Binary alloy on the hcp lattice, with V₁, V₁′, W₁ and W₂

The infinite hcp lattice consists of the integer points (x, y, z) with x − y ≡ 0 mod 3 for even z and x − y ≡ 1 mod 3 for odd z, with metric R² = x² + xy + y² + 2z². Each site has an occupation n = 0 or 1, and H = Σ V nᵢnⱼ + Σ W nᵢnⱼnₖ, counting each pair once, with couplings labelled by symmetry class. A solute atom has n = 1, and a host atom n = 0. W₁ acts on every image of the equilateral triangle (0,0,0), (1,1,0), (−1,2,0) (1 per site). W₂ acts on every image of the equilateral triangle (0,0,0), (1,1,0), (1,0,1) (6 per site).

class | R² | example | pairs per site
1 | 3 | (0,0,0) to (1,1,0), Δz = 0 | 3
1′ | 3 | (0,0,0) to (1,0,1), Δz = ±1 | 3

Bound the least energy per site E₀ at each concentration θ from 0 to 1, for (V₁, V₁′, W₁, W₂) = (10, 1, 1, −3), (5, 3, −1, −1), (4, 2, 2, −1), (10, 7, −2, 1) and (6, 5, −1, 1).

With spatial averages θ = ⟨n⟩, P = ⟨nᵢnⱼ⟩ and T = ⟨nᵢnⱼnₖ⟩, the energy per site is E = 3V₁P₁ + 3V₁′P₁′ + W₁T₁ + 6W₂T₂. An inequality that holds in every state of a small cluster can be averaged over all the cluster's symmetry images. That makes it a linear constraint on these moments in any configuration, periodic or not. Below, a, b, c, … are the values on a cluster's sites, in order, and brackets give the classes of their pairs. Coexisting domains of two structures attain the chord between their points (θ, E). Kanamori's method proves a chord to be E₀ by writing E minus the chord as a sum of nonnegative terms.

For (10, 1, 1, −3), E = 30P₁ + 3P₁′ + T₁ − 18T₂. A search of periodic cells suggests these structures, with moments (θ, P₁, P₁′, T₁, T₂):
I: the pure host; (0, 0, 0, 0, 0); E = 0
II: solute atoms only at (0,0,0), (0,2,1), with periods (0,0,2), (2,2,0), (−2,4,0) (8-site cell, D0₁₉ order); (1/4, 0, 0, 0, 0); E = 0
III: solute atoms only where y ≡ 0 mod 3 (6-site cell, space group Cmcm); (1/3, 0, 1/9, 0, 0); E = 1/3
IV: solute atoms only where x + y + z ≡ 0 mod 2 (4-site cell, space group Pmmn); (1/2, 1/6, 1/3, 0, 1/6); E = 3
V: host atoms only where 2x − 4y + 7z ≡ 0, 1, 2, 3, 6, 11 mod 14 (14-site cell, space group P6₃/m); (4/7, 2/7, 3/7, 0, 2/7); E = 33/7
VI: the pure solute; (1, 1, 1, 1, 1); E = 16

On the equilateral triangle a (0,0,0), b (1,1,0), c (1,0,1) [ab in class 1; abc in T₂], L₁ = ⟨ab(1−c)⟩ = P₁ − T₂ ≥ 0.
Chord I–II is exact, as E = 18L₁ + 12P₁ + 3P₁′ + T₁ ≥ 0.
On the regular tetrahedron a (2,−1,0), b (0,0,0), c (1,1,0), d (1,0,1) [ab, ac, bc in class 1; ad, bd, cd in 1′; abd, acd, bcd in T₂], L₂ = ⟨abc(1−d) + (1−a)(1−b)(1−c)(1−d)⟩ = 1 − 4θ + 3P₁ + 3P₁′ − 3T₂ ≥ 0.
Chord II–III is exact, as E − (4θ − 1) = 15L₁ + L₂ + 12P₁ + T₁ ≥ 0.
On (0,0,0), (1,1,0), (−1,2,0) [all pairs in class 1], the integer N = a+b+c has ⟨N⟩ = 3θ and ⟨N²⟩ = 3θ + 6P₁, so (N−1)(N−2) ≥ 0 gives L₃ = 1 − 3θ + 3P₁ ≥ 0.
Chord III–IV is exact, as E − (16θ − 5) = 15L₁ + L₂ + 4L₃ + T₁ ≥ 0.
On (0,0,0), (1,1,0), (1,0,1) [ac, bc in class 1′; abc in T₂], L₄ = ⟨c(1−a)(1−b)⟩ = θ − 2P₁′ + T₂ ≥ 0.
Chord IV–V is exact, as E − (24θ − 9) = 3L₁ + 9L₂ + 12L₄ + T₁ ≥ 0.
On (0,0,0), (1,1,0), (−1,2,0) [all pairs in class 1; abc in T₁], ⟨a(1−b)(1−c) + b(1−a)(1−c) + c(1−a)(1−b)⟩ = 3θ − 6P₁ + 3T₁, so L₅ = θ − 2P₁ + T₁ ≥ 0.
Chord V–VI is exact, as E − ((79/3)θ − 31/3) = L₁ + (31/3)L₂ + 14L₄ + L₅ ≥ 0.

The formation energies E − 16θ are −4 (II), −5 (III), −5 (IV) and −31/7 (V). A linear program at fixed θ also bounds E₀, starting from the range that the one-site moment leaves each term alone (Fréchet's inequalities). The table gives its bound at the θ of II, III, IV and V as larger clusters are admitted, and the worst gap there, relative to the 25/8 by which IV beats a random arrangement with the same θ, which has E = 49/8.

θ | 1/4 | 1/3 | 1/2 | 4/7 | gap
each term alone (Fréchet) | −9/2 | −6 | −9 | −39/7 | 384%
plus L on ≤ 3 sites | 0 | 0 | 2 | 23/7 | 46%
plus L on ≤ 4 sites | 0 | 1/3 | 3 | 33/7 | 0

For (5, 3, −1, −1), E = 15P₁ + 9P₁′ − T₁ − 6T₂. The candidates are:
I: θ = 0, E = 0
II: θ = 1/4, E = 0
III: θ = 1/3, E = 1
VII: solute atoms only where x + y ≡ 0 mod 2 (4-site cell, B19 order); (1/2, 1/6, 1/6, 0, 0); E = 4
VIII: host atoms only where y ≡ 0 mod 3 (6-site cell, space group Cmcm); (2/3, 1/3, 4/9, 0, 2/9); E = 23/3
VI: θ = 1, E = 17

On the sites of L₅, ⟨ab(1−c) + ac(1−b) + bc(1−a)⟩ = 3P₁ − 3T₁, so L₆ = P₁ − T₁ ≥ 0.
Chord I–II is exact, as E = 6L₁ + L₆ + 8P₁ + 9P₁′ ≥ 0.
Chord II–III is exact, as E − (12θ − 3) = 3L₂ + L₆ + 5P₁ + 3T₂ ≥ 0.
On the sites of L₅, L₇ = ⟨(1−a)(1−b)(1−c)⟩ = 1 − 3θ + 3P₁ − T₁ ≥ 0.
Chord III–VII is exact, as E − (18θ − 5) = 3L₂ + L₃ + L₇ + 3T₂ ≥ 0.
On (0,0,0), (1,1,0), (1,0,1) [ab in 1; ac, bc in 1′; abc in T₂], L₈ = ⟨(1−a)(1−b)(1−c)⟩ = 1 − 3θ + P₁ + 2P₁′ − T₂ ≥ 0.
Chord VII–VIII is exact, as E − (22θ − 7) = L₂ + 2L₃ + L₇ + 3L₈ ≥ 0.
Chord VIII–VI is exact, as E − (28θ − 11) = L₂ + 6L₄ + L₇ + 9L₈ ≥ 0.
The formation energies E − 17θ are −17/4 (II), −14/3 (III), −9/2 (VII) and −11/3 (VIII). At θ = 1/3 the linear program's bound, with Fréchet's inequalities always kept, drops from 1 to 0 without L₂. No other single L matters there.

For (4, 2, 2, −1), E = 12P₁ + 6P₁′ + 2T₁ − 6T₂. The candidates are:
I: θ = 0, E = 0
II: θ = 1/4, E = 0
III: θ = 1/3, E = 2/3
VIII: θ = 2/3, E = 16/3
VI: θ = 1, E = 14

Chord I–II is exact, as E = 6L₁ + 6P₁ + 6P₁′ + 2T₁ ≥ 0.
Chord II–III is exact, as E − (8θ − 2) = 2L₂ + 6P₁ + 2T₁ ≥ 0.
Chord III–VIII is exact, as E − (14θ − 4) = 2L₂ + 2L₃ + 2T₁ ≥ 0.
Chord VIII–VI is exact, as E − (26θ − 12) = 2L₂ + 10L₄ + 2L₅ + 10L₈ ≥ 0.
The formation energies E − 14θ are −7/2 (II), −4 (III) and −4 (VIII). At θ = 2/3 the linear program's bound drops from 16/3 to 5 without L₂. No other single L matters there.

For (10, 7, −2, 1), E = 30P₁ + 21P₁′ − 2T₁ + 6T₂. The candidates are:
I: θ = 0, E = 0
II: θ = 1/4, E = 0
III: θ = 1/3, E = 7/3
VII: θ = 1/2, E = 17/2
IX: host atoms only where x − y ≡ 0, 4 mod 9 (6-site cell, space group Cmcm); (2/3, 4/9, 1/3, 1/3, 1/9); E = 61/3
X: host atoms only at (0,0,0), (0,2,1), with periods (0,0,2), (2,2,0), (−2,4,0) (8-site cell, D0₁₉ order); (3/4, 1/2, 1/2, 1/4, 1/4); E = 53/2
VI: θ = 1, E = 55

Chord I–II is exact, as E = 2L₆ + 28P₁ + 21P₁′ + 6T₂ ≥ 0.
Chord II–III is exact, as E − (28θ − 7) = 7L₂ + 2L₆ + 7P₁ + 27T₂ ≥ 0.
Chord III–VII is exact, as E − (37θ − 10) = 7L₂ + L₃ + 2L₇ + 27T₂ ≥ 0.
On the regular tetrahedron a (2,−1,0), b (0,0,0), c (1,1,0), d (1,0,1) [ad, bd, cd in class 1′; abd, acd, bcd in T₂], L₉ = ⟨abcd + d(1−a)(1−b)(1−c)⟩ = θ − 3P₁′ + 3T₂ ≥ 0.
On the regular octahedron a (0,0,0), b (1,1,0), c (−1,2,0), d (1,0,1), e (−1,1,1), f (0,2,1), add these lines, whose means follow the arrows:
  −(a + b + c + d + e + f) → −6θ
  ab + ac + bc + de + df + ef → 6P₁
  −2(abc + def) → −4T₁
  abd + ace + ade + bcf + bdf + cef → 6T₂
Over 2⁶ states the least sum is −2, so L₁₀ = 1 − 3θ + 3P₁ − 2T₁ + 3T₂ ≥ 0.
Chord VII–IX is exact, as E − (71θ − 27) = L₇ + (51/2)L₈ + 10L₉ + (1/2)L₁₀ ≥ 0.
On the sites of L₈, ⟨a(1−b)(1−c) + b(1−a)(1−c)⟩ = 2θ − 2P₁ − 2P₁′ + 2T₂, so L₁₁ = θ − P₁ − P₁′ + T₂ ≥ 0.
Chord IX–X is exact, as E − (74θ − 29) = 2L₇ + 27L₈ + 10L₉ + 3L₁₁ ≥ 0.
Chord X–VI is exact, as E − (114θ − 59) = 30L₄ + 2L₇ + 57L₈ + 33L₁₁ ≥ 0.
The formation energies E − 55θ are −55/4 (II), −16 (III), −19 (VII), −49/3 (IX) and −59/4 (X).

For (6, 5, −1, 1), E = 18P₁ + 15P₁′ − T₁ + 6T₂. The candidates are:
I: θ = 0, E = 0
II: θ = 1/4, E = 0
III: θ = 1/3, E = 5/3
VII: θ = 1/2, E = 11/2
XI: host atoms only at (0,0,0), (3,0,0), (2,2,0), (1,4,0), (1,0,1), (4,0,1), (5,1,1), (0,2,1), with periods (0,0,2), (3,3,0), (−3,6,0) (18-site cell, space group Cmcm); (5/9, 8/27, 5/27, 1/9, 0); E = 8
XII: host atoms only where 2x − 5y ≡ 0, 3, 11, 14, 15, 23 mod 24 (16-site cell, space group Cmcm); (5/8, 5/12, 1/4, 1/4, 1/24); E = 45/4
IX: θ = 2/3, E = 40/3
X: θ = 3/4, E = 71/4
VI: θ = 1, E = 38

Chord I–II is exact, as E = L₆ + 17P₁ + 15P₁′ + 6T₂ ≥ 0.
Chord II–III is exact, as E − (20θ − 5) = 5L₂ + L₆ + 2P₁ + 21T₂ ≥ 0.
Chord III–VII is exact, as E − (23θ − 6) = 5L₂ + (1/2)L₃ + (1/2)L₁₀ + (39/2)T₂ ≥ 0.
Chord VII–XI is exact, as E − (45θ − 17) = (33/2)L₈ + 6L₉ + (1/2)L₁₀ + 3T₂ ≥ 0.
On a (1,0,−1), b (−1,1,−1), c (2,1,−1), d (0,2,−1), e (2,−1,0), f (0,0,0), g (3,0,0), k (1,1,0), l (−1,2,0), m (2,2,0), o (0,3,0), p (1,0,1), r (−1,1,1), s (2,1,1), t (0,2,1), add:
  3(b + r) − (e + f + g + l + m + o) − 12k → −12θ
  −3(ab + bd + pr + rt) − 6(eg + mo) → −24P₁
  −3(af + dl + fp + lt) → −12P₁′
  el + em + fg + fo + go + lm − 3(bc + rs) → 0, in a further class 4′, with R² = 9
  6(egk + kmo) + 3(abd + prt) → 18T₁
  3(abf + ack + aef + afk + bdl + cdk + cgm + dkl + dlo + efp + fkp + fpr + gms + klt + kps + kst + lot + lrt) → 54T₂
Over 2¹⁵ states the least sum is −14, so L₁₂ = 7 − 6θ − 12P₁ − 6P₁′ + 9T₁ + 27T₂ ≥ 0.
On a cluster of 13 sites, optimized weights (not listed), checked on all 2¹³ states, give L₁₃ = 9 + 12θ − 27P₁ − 45P₁′ + 8T₁ + 98T₂ ≥ 0.
Chord XI–XII is not proved: E − ((234/5)θ − 3151/175) = (1179/70)L₈ + (81/14)L₉ + (128/175)L₁₀ + (1/35)L₁₂ + (9/350)L₁₃ ≥ 0 falls 1/175 short, at moments (62/105, 113/315, 68/315, 19/105, 2/105) for which no structure was found.
Chord XII–IX is exact, as E − (50θ − 20) = (39/2)L₈ + 7L₉ + (1/2)L₁₀ + 3L₁₁ ≥ 0.
Chord IX–X is exact, as E − (53θ − 22) = L₇ + 21L₈ + 7L₉ + 6L₁₁ ≥ 0.
Chord X–VI is exact, as E − (81θ − 43) = 21L₄ + L₇ + 42L₈ + 27L₁₁ ≥ 0.
The formation energies E − 38θ are −19/2 (II), −11 (III), −27/2 (VII), −118/9 (XI), −25/2 (XII), −12 (IX) and −43/4 (X).

The searches whose results were kept took 2 s.